Lower bounds from smaller clusters, for charges (−2, +5, −1, −1, −1) of masses (10, 1, 1, 1, 1)

Five point charges move in continuous three-dimensional space, with H = Σ pᵢ²/2mᵢ + Σᵢ<ⱼ qᵢqⱼ/rᵢⱼ and ħ = 1. Particles 1 to 5 have charges −2, +5, −1, −1, −1 and masses 10, 1, 1, 1, 1. E is the bottom of the spectrum, at zero total momentum. No exclusion principle is imposed, as if identical particles were bosons or all had different internal states. Labels such as 12 name groups of particles. Bound E by splitting H.

Bounds are rounded outwards (lower ones down, upper ones up). Gaps, and percentages of them, come from the printed numbers.

If H is split into pieces, E is at least the sum of their ground energies. An attraction −g/r with kinetic energy νk²/2, where the momentum k is conjugate to the separation, has the ground energy −g²/(2ν). An isolated pair has ν = 1/mᵢ + 1/mⱼ:
attracting pairs | g | ν | energy alone
12 | 10 | 1.1 | −45.45
23, 24, 25 | 5 | 2 | −6.25

Drop the repulsions (13, 14, 15, 34, 35, 45) and divide each particle's kinetic energy equally among its attractions. Rounded down, the pairs get ν₁₂ = 0.35; ν₂₃ = ν₂₄ = ν₂₅ = 1.25, so E ≥ −½[100/0.35 + 3 × 25/1.25] ≥ −172.86. Better, particle 2 gives all to 12. Then ν₁₂ = 1.1; ν₂₃ = ν₂₄ = ν₂₅ = 1, and E ≥ −½[100/1.1 + 3 × 25/1] ≥ −82.96.

At zero total momentum p₁ can be eliminated, and any combination Σcₙpₙ with cⱼ − cᵢ = 1 (and c₁ = 0) is conjugate to the separation of i and j. A semidefinite program picks
k₁₂ = p₂ + 0.233p₃ + 0.233p₄ + 0.233p₅, ν₁₂ = 1.044
k₂₃ = −0.117p₂ + 0.883p₃ + 0.018p₄ + 0.018p₅, ν₂₃ = 1.336
k₂₄ = −0.117p₂ + 0.018p₃ + 0.883p₄ + 0.018p₅, ν₂₄ = 1.336
k₂₅ = −0.117p₂ + 0.018p₃ + 0.018p₄ + 0.883p₅, ν₂₅ = 1.336
To three decimals, Σνk² is 1.099p₂² + 1.099p₃² + 1.099p₄² + 1.099p₅² + 0.199p₂·p₃ + 0.199p₂·p₄ + 0.199p₂·p₅ + 0.199p₃·p₄ + 0.199p₃·p₅ + 0.199p₄·p₅, and twice the kinetic energy is 1.1p₂² + 1.1p₃² + 1.1p₄² + 1.1p₅² + 0.2p₂·p₃ + 0.2p₂·p₄ + 0.2p₂·p₅ + 0.2p₃·p₄ + 0.2p₃·p₅ + 0.2p₄·p₅. Unrounded, the latter minus the former is positive semidefinite. So E ≥ −½[100/1.044 + 3 × 25/1.336] ≥ −75.97.

A triple can also keep part of a repulsion. Each takes a positive part of the kinetic form, which fixes its three ν (rounded here, with their shares of the isolated values; the rest of each is spent in triples that lack that pair). Its energy is at least inf (hφ)/φ for its Hamiltonian h and any φ > 0 (Barta). Here log φ is a polynomial of 255 terms in compactified distances, and Bernstein expansions verify the infimum. With optimized shares:
123 (and likewise 124, 125): potential −(10/3)/r₁₂ − 2.65/r₂₃ + 2/r₁₃, with ν₁₂ = 0.3649 (33%), ν₂₃ = 0.6974 (35%), ν₁₃ = 0.2787 (25%). Its pair 12 alone would have −15.22, and the triple is above −15.952.
234 (and likewise 235, 245): potential −1.175/r₂₃ − 1.175/r₂₄ + 1/r₃₄, with ν₂₃ = 0.4348 (22%), ν₂₄ = 0.4348 (22%), ν₃₄ = 0.5493 (27%). Its pair 23 alone would have −1.588, and the triple is above −1.827.
So E ≥ −3 × 15.952 − 3 × 1.827 ≥ −53.34.

From above, 300 correlated Gaussians give E ≤ −52.54, in ball arithmetic. Relative to that energy:
pieces | E ≥ | gap | seconds
pairs, equal shares | −172.86 | 229% | –
pairs, tuned shares | −82.96 | 58% | –
pairs, mixed momenta | −75.97 | 45% | 0.02
triples | −53.34 | 1.5% | 23
Thus −53.34 ≤ E ≤ −52.54, from the row for triples. Triples close 97% of the gap that pairs leave.

The rest is uncertified. The triples' own trial energies add up to −53.19, so up to about 19% of their gap comes from bounding them, and the rest from the splitting. With the repulsions dropped, the best triples would give about −74.8. In the Gaussian state the repulsion is 11.1 (13, 14, 15) and 3.33 (34, 35, 45), or 62% of the pairs' gap of 23.43. Each triple's mean in that state exceeds its bound. The last column is the loss, relative to |E|, of the best splitting without that triple and its copies.
triple | mean | excess, over all copies | loss without it
123 (×3) | −15.804 | 0.444 | 30%
234 (×3) | −1.711 | 0.348 | 7.1%

The relaxations' optimal ⟨1/r⟩, beside the Gaussian state's:
pairs | coupling | pairs' optimum | triples' optimum | Gaussians
12 | −10 | 9.58 | 9.1 | 9.16
13, 14, 15 | +2 | dropped | 1.9 | 1.85
23, 24, 25 | −5 | 3.74 | 2.0 | 1.86
34, 35, 45 | +1 | dropped | 1.0 | 1.11